Interstitial ordering on the simple cubic lattice, with V₁, V₃ and W

The infinite simple cubic lattice consists of the integer points (x, y, z), with metric R² = x² + y² + z². Each site has an occupation n = 0 or 1, and H = Σ V nᵢnⱼ + Σ W nᵢnⱼnₖ, counting each pair once, with couplings labelled by symmetry class. The particles model guest atoms in the large cages of a perovskite framework, ignoring any lower symmetry of the host. W acts on every image of the right triangle (0,0,0), (1,0,0), (0,1,0) (12 per site).

class | R² | example | pairs per site
1 | 1 | (0,0,0) to (1,0,0) | 3
3 | 3 | (0,0,0) to (1,1,1) | 4

Bound the least energy per site E₀ at each filling θ from 0 to 1, for (V₁, V₃, W) = (10, −1, 3), (3, −1, 1), (10, −6, −1), (10, 3, 3), (10, 1, 2), (−4, 2, 1), (−12, 1, 2), (3, 1, −1) and (5, −4, −1).

With spatial averages θ = ⟨n⟩, P = ⟨nᵢnⱼ⟩ and T = ⟨nᵢnⱼnₖ⟩, the energy per site is E = 3V₁P₁ + 4V₃P₃ + 12WT. An inequality that holds in every state of a small cluster can be averaged over all the cluster's symmetry images. That makes it a linear constraint on these moments in any configuration, periodic or not. Below, a, b, c, … are the values on a cluster's sites, in order, and brackets give the classes of their pairs. Coexisting domains of two structures attain the chord between their points (θ, E). Kanamori's method proves a chord to be E₀ by writing E minus the chord as a sum of nonnegative terms.

For (10, −1, 3), E = 30P₁ − 4P₃ + 36T. A search of periodic cells suggests these structures, with moments (θ, P₁, P₃, T):
I: the empty lattice; (0, 0, 0, 0); E = 0
II: particles only at (0,0,0), with periods (1,1,1), (1,−1,1), (−1,1,1) (4-site cell); (1/4, 0, 1/4, 0); E = −1
III: particles only where x + y + z ≡ 0 mod 2 (2-site cell); (1/2, 0, 0, 0); E = 0
IV: vacancies only at (0,0,0), with periods (1,1,1), (1,−1,1), (−1,1,1) (4-site cell); (3/4, 1/2, 3/4, 1/4); E = 21
V: the full lattice; (1, 1, 1, 1); E = 62

On the pair a (0,0,0), b (1,1,1) [in class 3], L₁ = ⟨a(1−b)⟩ = θ − P₃ ≥ 0.
Chord I–II is exact, as E + 4θ = 4L₁ + 30P₁ + 36T ≥ 0.
On the 5-site cluster a (0,0,0), b (1,0,0), c (0,1,0), d (0,0,1), e (1,1,1) [ab, ac, ad in class 1; bc, bd, be, cd, ce, de in a further class 2, with R² = 2; ae in 3], the integer N = 2a+b+c+d−e has ⟨N⟩ = 4θ and ⟨N²⟩ = 8θ + 12P₁ − 4P₃, so (N−1)(N−2) ≥ 0 gives L₂ = 1 − 2θ + 6P₁ − 2P₃ ≥ 0.
Chord II–III is exact, as E − (4θ − 2) = 2L₂ + 18P₁ + 36T ≥ 0.
On (0,0,0), (1,0,0) [in class 1], L₃ = ⟨(1−a)(1−b)⟩ = 1 − 2θ + P₁ ≥ 0.
On the square a (0,0,0), b (1,0,0), c (0,1,0), d (1,1,0), add these lines, whose means follow the arrows:
  −(a + b + c + d) → −4θ
  abc + abd + acd + bcd → 4T
Over 2⁴ states the least sum is −2, so L₄ = 1 − 2θ + 2T ≥ 0.
On the tetrahedron a (0,0,0), b (1,0,0), c (1,1,0), d (0,0,1), add:
  −2(a + b) → −4θ
  2(ab + ad + bc) → 6P₁
  −2cd → −2P₃
  −(abc + abd) → −2T
Over 2⁴ states the least sum is −2, so L₅ = 1 − 2θ + 3P₁ − P₃ − T ≥ 0.
Chord III–IV is exact, as E − (84θ − 42) = 18L₃ + 20L₄ + 4L₅ ≥ 0.
On (0,0,0), (1,0,0), (0,1,0) [ab, ac in class 1; abc in T], L₆ = ⟨a(1−b)(1−c)⟩ = θ − 2P₁ + T ≥ 0.
Chord IV–V is exact, as E − (164θ − 102) = 4L₁ + 102L₃ + 36L₆ ≥ 0.

So at chemical potential μ the ground state has θ = 1/4 for −4 < μ < 4, θ = 1/2 for 4 < μ < 84 and θ = 3/4 for 84 < μ < 164. A linear program at fixed θ also bounds E₀, starting from the range that the one-site moment leaves each term alone (Fréchet's inequalities). The table gives its bound at the θ of II, III and IV as larger clusters are admitted, and the worst gap there, relative to the 11 by which III beats a random arrangement with the same θ, which has E = 11.

θ | 1/4 | 1/2 | 3/4 | gap
each term alone (Fréchet) | −1 | −2 | 21 | 18%
plus L on ≤ 3 sites | −1 | −2 | 21 | 18%
plus L on ≤ 4 sites | −1 | 0 | 21 | 0
plus L on ≤ 5 sites | −1 | 0 | 21 | 0

For (3, −1, 1), E = 9P₁ − 4P₃ + 12T. The candidates are:
I: θ = 0, E = 0
II: θ = 1/4, E = −1
VI: particles only where y + z ≡ 0 mod 2 (2-site cell); (1/2, 1/6, 1/2, 0); E = −1/2
IV: θ = 3/4, E = 9/2
V: θ = 1, E = 17

Chord I–II is exact, as E + 4θ = 4L₁ + 9P₁ + 12T ≥ 0.
Chord II–VI is exact, as E − (2θ − 3/2) = L₁ + (3/2)L₂ + 12T ≥ 0.
Chord VI–IV is exact, as E − (20θ − 21/2) = L₁ + (15/2)L₄ + 3L₅ ≥ 0.
Chord IV–V is exact, as E − (50θ − 33) = 4L₁ + 33L₃ + 12L₆ ≥ 0.
So θ = 1/4 for −4 < μ < 2, θ = 1/2 for 2 < μ < 20 and θ = 3/4 for 20 < μ < 50.

For (10, −6, −1), E = 30P₁ − 24P₃ − 12T. The candidates are:
I: θ = 0, E = 0
II: θ = 1/4, E = −6
VI: θ = 1/2, E = −7
V: θ = 1, E = −6

On the sites of L₆, ⟨ab(1−c) + ac(1−b)⟩ = 2P₁ − 2T, so L₇ = P₁ − T ≥ 0.
Chord I–II is exact, as E + 24θ = 24L₁ + 12L₇ + 18P₁ ≥ 0.
On a (0,0,0), b (1,0,0), c (0,1,0), d (1,1,0), e (0,0,1), add:
  2e − 2(a + b + c) → −4θ
  3(bd + cd) + 2(ab + ac + ae) → 12P₁
  −4de → −4P₃
  2bc − (be + ce) → 0, in class 2
  −2(abc + abd + acd) → −6T
Over 2⁵ states the least sum is −2, so L₈ = 1 − 2θ + 6P₁ − 2P₃ − 3T ≥ 0.
Chord II–VI is exact, as E − (−4θ − 5) = 14L₁ + L₂ + 4L₈ ≥ 0.
Chord VI–V is exact, as E − (2θ − 8) = 14L₁ + 6L₅ + 2L₈ ≥ 0.
So θ = 1/4 for −24 < μ < −4 and θ = 1/2 for −4 < μ < 2. At θ = 1/2 the linear program's bound, with Fréchet's inequalities always kept, drops from −7 to −15/2 without L₈. No other single L matters there.

For (10, 3, 3), E = 30P₁ + 12P₃ + 36T. The candidates are:
I: θ = 0, E = 0
III: θ = 1/2, E = 0
VII: vacancies only at (0,0,0), (1,1,0), (1,0,1), with periods (2,0,0), (0,2,0), (0,0,2) (8-site cell); (5/8, 1/4, 1/4, 1/8); E = 15
VIII: vacancies only where 2x + 2y + z ≡ 0 mod 4 (4-site cell); (3/4, 1/2, 1/2, 1/3); E = 33
IX: vacancies only at (0,0,0), with periods (2,0,0), (0,2,0), (0,0,2) (8-site cell); (7/8, 3/4, 3/4, 5/8); E = 54
V: θ = 1, E = 78

Chord I–III is exact, as E = 30P₁ + 12P₃ + 36T ≥ 0.
On the sites of L₁, L₉ = ⟨(1−a)(1−b)⟩ = 1 − 2θ + P₃ ≥ 0.
Chord III–VII is exact, as E − (120θ − 60) = 30L₃ + 18L₄ + 12L₉ ≥ 0.
On the cube a (0,0,0), b (1,0,0), c (0,1,0), d (1,1,0), e (0,0,1), f (1,0,1), g (0,1,1), k (1,1,1), add:
  −5(a + b + c + d + e + f + g + k) → −40θ
  −3(ab + ac + ae + bd + bf + cd + cg + dk + ef + eg + fk + gk) → −36P₁
  4(ak + bg + cf + de) → 16P₃
  2(abc + abd + abe + abf + acd + ace + acg + aef + aeg + bcd + bdf + bdk + bef + bfk + cdg + cdk + ceg + cgk + dfk + dgk + efg + efk + egk + fgk) → 48T
Over 2⁸ states the least sum is −24, so L₁₀ = 6 − 10θ − 9P₁ + 4P₃ + 12T ≥ 0.
Chord VII–VIII is exact, as E − (144θ − 75) = 57L₃ + 3L₁₀ ≥ 0.
On the sites of L₁₀, add:
  −3(a + b + c + d + e + f + g + k) → −24θ
  −2(ab + ac + ae + bd + bf + cd + cg + dk + ef + eg + fk + gk) → −24P₁
  2(ak + bg + cf + de) → 8P₃
  abc + abd + abe + abf + acd + ace + acg + aef + aeg + bcd + bdf + bdk + bef + bfk + cdg + cdk + ceg + cgk + dfk + dgk + efg + efk + egk + fgk → 24T
Over 2⁸ states the least sum is −18, so L₁₁ = 9 − 12θ − 12P₁ + 4P₃ + 12T ≥ 0.
Chord VIII–IX is exact, as E − (168θ − 93) = 66L₃ + 3L₁₁ ≥ 0.
Chord IX–V is exact, as E − (192θ − 114) = 102L₃ + 36L₆ + 12L₉ ≥ 0.
So θ = 1/2 for 0 < μ < 120, θ = 5/8 for 120 < μ < 144, θ = 3/4 for 144 < μ < 168 and θ = 7/8 for 168 < μ < 192.

For (10, 1, 2), E = 30P₁ + 4P₃ + 24T. The candidates are:
I: θ = 0, E = 0
III: θ = 1/2, E = 0
VII: θ = 5/8, E = 23/2
IV: θ = 3/4, E = 24
IX: θ = 7/8, E = 81/2
V: θ = 1, E = 58

Chord I–III is exact, as E = 30P₁ + 4P₃ + 24T ≥ 0.
Chord III–VII is exact, as E − (92θ − 46) = 30L₃ + 12L₄ + 4L₉ ≥ 0.
Chord VII–IV is exact, as E − (100θ − 51) = 39L₃ + 6L₄ + L₁₀ ≥ 0.
Chord IV–IX is exact, as E − (132θ − 75) = 66L₃ + 12L₆ + L₁₁ ≥ 0.
Chord IX–V is exact, as E − (140θ − 82) = 78L₃ + 24L₆ + 4L₉ ≥ 0.
So θ = 1/2 for 0 < μ < 92, θ = 5/8 for 92 < μ < 100, θ = 3/4 for 100 < μ < 132 and θ = 7/8 for 132 < μ < 140.

For (−4, 2, 1), E = −12P₁ + 8P₃ + 12T. The candidates are:
I: θ = 0, E = 0
X: particles only where z ≡ 0 mod 2 (2-site cell); (1/2, 1/3, 0, 1/6); E = −2
VIII: θ = 3/4, E = 2
IX: θ = 7/8, E = 9/2
V: θ = 1, E = 8

On the tetrahedron a (0,0,0), b (1,0,0), c (0,1,0), d (0,0,1) [ab, ac, ad in class 1; abc, abd, acd in T], L₁₂ = ⟨abcd + a(1−b)(1−c)(1−d)⟩ = θ − 3P₁ + 3T ≥ 0.
Chord I–X is exact, as E + 4θ = 4L₁₂ + 8P₃ ≥ 0.
On the octahedron a (0,0,0), b (0,1,0), c (1,1,0), d (0,0,1), e (1,0,1), f (1,1,1), add:
  −(a + b + c + d + e + f) → −6θ
  −(ab + ad + bc + cf + de + ef) → −6P₁
  af + be + cd → 3P₃
  abc + abd + ade + bcf + cef + def → 6T
Over 2⁶ states the least sum is −4, so L₁₃ = 4 − 6θ − 6P₁ + 3P₃ + 6T ≥ 0.
Chord X–VIII is exact, as E − (16θ − 10) = 2L₉ + 2L₁₃ ≥ 0.
Chord VIII–IX is exact, as E − (20θ − 13) = 4L₉ + L₁₁ ≥ 0.
Chord IX–V is exact, as E − (28θ − 20) = 12L₃ + 12L₆ + 8L₉ ≥ 0.
So θ = 1/2 for −4 < μ < 16, θ = 3/4 for 16 < μ < 20 and θ = 7/8 for 20 < μ < 28.

For (−12, 1, 2), E = −36P₁ + 4P₃ + 24T. The candidates are:
I: θ = 0, E = 0
X: θ = 1/2, E = −8
IV: θ = 3/4, E = −9
IX: θ = 7/8, E = −9
V: θ = 1, E = −8

Chord I–X is exact, as E + 16θ = 12L₆ + 4L₁₂ + 4P₃ ≥ 0.
On a (0,0,0), b (1,0,0), c (0,1,0), d (1,1,0), e (0,0,1), f (1,0,1), g (0,1,1), add:
  −3(d + f + g) → −9θ
  −2(ab + ac + ae) − 3(bd + bf + cd + cg + ef + eg) → −24P₁
  2(bg + cf + de) → 6P₃
  df + dg + fg − (ad + af + ag) → 0, in class 2
  2(abd + abf + acd + acg + aef + aeg + bdf + cdg + efg) + bcd + bef + ceg → 21T
Over 2⁷ states the least sum is −9, so L₁₄ = 3 − 3θ − 8P₁ + 2P₃ + 7T ≥ 0.
Chord X–IV is exact, as E − (−4θ − 6) = 10L₆ + 2L₁₄ ≥ 0.
Chord IV–IX is exact, as E + 9 = 12L₆ + L₁₁ ≥ 0.
Chord IX–V is exact, as E − (8θ − 16) = 12L₃ + 24L₆ + 4L₉ ≥ 0.
So θ = 1/2 for −16 < μ < −4, θ = 3/4 for −4 < μ < 0 and θ = 7/8 for 0 < μ < 8. At θ = 1/2 the linear program's bound drops from −8 to −29/3 without L₆. No other single L matters there.

For (3, 1, −1), E = 9P₁ + 4P₃ − 12T. The candidates are:
I: θ = 0, E = 0
III: θ = 1/2, E = 0
V: θ = 1, E = 1

On the tetrahedron a (0,0,0), b (1,0,0), c (1,1,0), d (0,0,1) [ab in 1; cd in 3; abc, abd in T], L₁₅ = ⟨ab(1−c)(1−d) + acd(1−b) + cd(1−a)⟩ = P₁ + P₃ − 2T ≥ 0.
Chord I–III is exact, as E = 6L₇ + 3L₁₅ + P₃ ≥ 0.
Chord III–V is exact, as E − (2θ − 1) = 6L₇ + L₉ + 3L₁₅ ≥ 0.
So θ = 1/2 for 0 < μ < 2. At θ = 1/2 the linear program's bound drops from 0 to −3/2 without L₁₅. No other single L matters there.

For (5, −4, −1), E = 15P₁ − 16P₃ − 12T. The candidates are:
I: θ = 0, E = 0
II: θ = 1/4, E = −4
V: θ = 1, E = −13

Chord I–II is exact, as E + 16θ = 16L₁ + 12L₇ + 3P₁ ≥ 0.
Chord II–V is exact, as E − (−12θ − 1) = 14L₁ + 9L₇ + L₈ ≥ 0.
So θ = 1/4 for −16 < μ < −12. At θ = 1/4 the linear program's bound drops from −4 to −19/4 without L₇. No other single L matters there.

The searches whose results were kept took 2 s.